Stark shift of methanethioic S-acid at 120 kV/cm

Treat methanethioic S-acid (SMILES O=CS), with the dihedral O–C–S–H near 0°, as a rigid rotor with principal axes a, b and c, ignoring nuclear spin and any torsion or inversion (whose tunnelling can average away a component of a real dipole). Its calculated dipole (B3LYP/def2-SVPD) is 1.48 D along the a axis and 0.69 D along the b axis. With no angular momentum about the field, a state is a function of the field's direction n = (x, y, z) in the frame (a, b, c). In GHz, with its rounded rotational constants, a coupling of 0.5034 per D·kV/cm and L = −i n×∇ on the unit sphere,

H = 62.1 L_x² + 6.04 L_y² + 5.51 L_z² − 89.4x − 41.7y.

Bound its lowest eigenvalue E, and how well 120 kV/cm orients the dipole. All claims are about this model, not about experiment.

Bounds, including derived ones and any figure marked "at least", are rounded outwards (lower ones down, upper ones up), and the field term's minimum is rounded down. Gaps and percentages come from the printed bounds.

The field term alone gives E ≥ −98.6471. To use the kinetic energy, take Barta's bound E ≥ min Hψ/ψ with ψ = exp(k·n). The linear part of this local energy is (11.55k_x − 89.4)x + (67.61k_y − 41.7)y, when k_z = 0, and the rest is −62.1(n×k)_x² − 6.04(n×k)_y² − 5.51(n×k)_z². Cancelling the linear part, with k ≈ (7.74, 0.617, 0), proves E ≥ −386, worse than before. The better choice k = (2.2, 0.4, 0) has

Hψ/ψ ≈ −63.99x − 14.656y − 0.882x² + 9.698xy − 26.668y² − 39.17z².

Add 39.17(x² + y² + z² − 1), which is zero, and complete the squares:

38.29(x + 0.1266y − 0.8356)² + 11.89(y − 0.2756)² + 0.0004z² − 66.809.

Done in exact fractions, this gives E ≥ −66.81.

From above, k = (2.64, 0.46, 0) has |⟨n⟩| = coth 2|k| − 1/(2|k|) = 0.813461, with |k| = 2.67978, and energy (0.813461/2.67978)(5.775·2.64² + 33.805·0.46² − 89.4·2.64 − 41.7·0.46). Hence E ≤ −63.07.

For a convergent ladder, keep the spherical harmonics up to J, and within the rest replace the field term by its minimum, about −98.6471. That lowers H and leaves only shell J + 1 coupled; higher shells lie above 5.51(J + 2)(J + 3) − 98.6471. At J = 0 the coupled levels solve E = −89.4²/[3(−87.10 − E)] − 41.7²/[3(−31.04 − E)], the rest of shell 1 lies at −30.51, and the bound is the least of all these.

J | lower | Ritz (upper) | gap/|E| | time
0 | −113 | 0 | 179% | 4 ms
1 | −94 | −48 | 73% | 5 ms
2 | −70.3 | −60.7 | 15% | 5 ms
3 | −63.47 | −62.94 | 0.84% | 6 ms
4 | −63.194 | −63.174 | 0.032% | 7 ms
5 | −63.18639 | −63.18595 | 0.00070% | 7 ms
6 | −63.186269 | −63.186262 | 1.1×10⁻⁵% | 10 ms

So the exponentials miss E by 5.7% from below and 0.18% from above, and the ladder passes them at J = 3 and J = 4. Second-order perturbation theory, −(89.4²/11.55 + 41.7²/67.61)/3 = −239, is too low by at least 170. Harmonic libration about the field, with quanta 32.97 and 56.29, gives half their sum less 98.6471, or −54.02, too high by at least 9.1. Taken alone, the dipole along a gives [−60.231, −60.230] and the dipole along b gives [−8.1077, −8.1076]; their sum is too low by at least 5.1.

E is concave in the field, and its slope against the relative field is −√(89.4² + 41.7²)⟨cos⟩, for the angle between dipole and field. At 118.8 and 121.2 kV/cm it is at least −62.41166 and −63.96185, against at most −63.18626 midway. So (−62.41166 + 63.18626)/0.01 ≤ √(89.4² + 41.7²)⟨cos⟩ ≤ (−63.18626 + 63.96185)/0.01, and for methanethioic S-acid ⟨cos⟩ lies in [0.7852, 0.7863]. The last Ritz state has ⟨n⟩ = (0.8, 0.143, 0), uncertified, for a dipole along (0.906, 0.423, 0). The next eigenvalue of this H, 11.55 above E without a field, lies in [−11.25460, −11.25392] by the last row's matrices, which is 51.9316 to 51.9324 above it.

Gaps and ratios use the printed bounds unless stated. Intermediate decimals and uncertified values are each rounded from full precision. The comparisons with E use the table's best bounds, which are tighter than the worked exponentials'.